13 particles with the Gaussian core exp(−4r²) in a periodic 2D cell

13 identical classical particles lie in a periodic cell of area 13, which is a 60° rhombus. They and their images interact by v(r) = exp(−4r²). Enclose e₀, the least value of the energy per particle e.

Bounds, including the one on the difference from the infinite crystal, are rounded outwards (lower ones down, upper ones up). Gaps come from the printed bounds.

The edges are 3.874, 3.874, and the wave exp(2πik·x) with indices (n₁ n₂) has k² = q/11.258, where q = n₁² + n₂² − n₁n₂. Take Ewald's split v = s + w with s = v and w = 0, as this Gaussian is narrow, and let a hat denote the Fourier transform. Then e = b + ½ Σ s(r) + ½ Σ m ŵ(k). The first sum is over a particle's partners and images, averaged over particles, and the second over k ≠ 0, with m = |Σ exp(2πik·x)|²/169. The constant is b = [ŵ(0) − w(0)]/2 = 0. Both sums are nonnegative, so e₀ ≥ 0.

A Bravais lattice fits if its reciprocal basis has integer indices with determinant ±13. The best found are:
basis | q | first three r (partners) | ½ Σ s | e, at most
(1 4) (4 3) | 13, 13 | 1.075 (6), 1.861 (6), 2.149 (6) | 0.029596724004 | 0.029596725
(1 3) (5 2) | 7, 19 | 0.789 (2), 1.299 (2), 1.366 (2) | 0.0850 | 0.0850
(1 2) (7 1) | 3, 43 | 0.516 (2), 1.032 (2), 1.549 (2) | 0.359 | 0.359
(1 0) (7 13) | 1, 127 | 0.298 (2), 0.596 (2), 0.894 (2) | 0.987 | 0.987
None of 304 numerical descents beats the first.

Following Delsarte and Yudin, move a function g(x) = Σ g_k cos(2πk·x)/13 from the first sum to the second. Both stay nonnegative if g lies below s summed over images and g_k ≥ −ŵ(k), and the bound rises by [g₀ − g(0)]/2. Linear programs find g, and Taylor bounds on boxes prove the inequality. Gaps are relative to the 0.0296 between b and the upper bound. The relaxed (dual) optimum can give an unused wave an impossible m ≤ −0.002, and the first with k² < 5.5 is named.
q up to | waves | lower bound | gap | violated | seconds
3 | 12 | 0.0062 | 79% | m(2 2) = −0.35 | 0.2
7 | 30 | 0.02765 | 6.6% | m(3 3) = −0.14 | 0.2
12 | 42 | 0.0295824 | 0.048% | m(5 3) = −0.020 | 0.2 (second of two passes)
25 | 90 | 0.029596689 | 0.00012% | – | 0.08 (second of two passes)
So 0.029596689 ≤ e₀ ≤ 0.029596725. The smallest gaps also reflect the solver's tolerance, which tightens from row to row.

Some waves of the best certificate, with m averaged over those related by symmetry (uncertified; 0 means zero within the solvers' tolerance):
indices | number | q | k | g_k | m, relaxed | m, trial
(1 1) | 6 | 1 | 0.298 | 0.211 | 0 | 0
(2 1) | 6 | 3 | 0.516 | 0.108 | 0 | 0
(2 2) | 6 | 4 | 0.596 | 0.0733 | 0 | 0
(3 2) | 12 | 7 | 0.789 | 0.0196 | 0 | 0
(3 3) | 6 | 9 | 0.894 | 0.00572 | 0 | 0
(4 2) | 6 | 12 | 1.032 | 1.5×10⁻⁶ | 0 | 0
(4 3) | 12 | 13 | 1.075 | 0 | 0.50 | 0.50
(4 4) | 6 | 16 | 1.192 | 5.7×10⁻⁶ | 0 | 0
(5 3) | 12 | 19 | 1.299 | 0.00013 | 0 | 0

The infinite triangular crystal has e = 0.029596724004. The trial matches that, and nothing in this cell is more than 3.6×10⁻⁸ lower.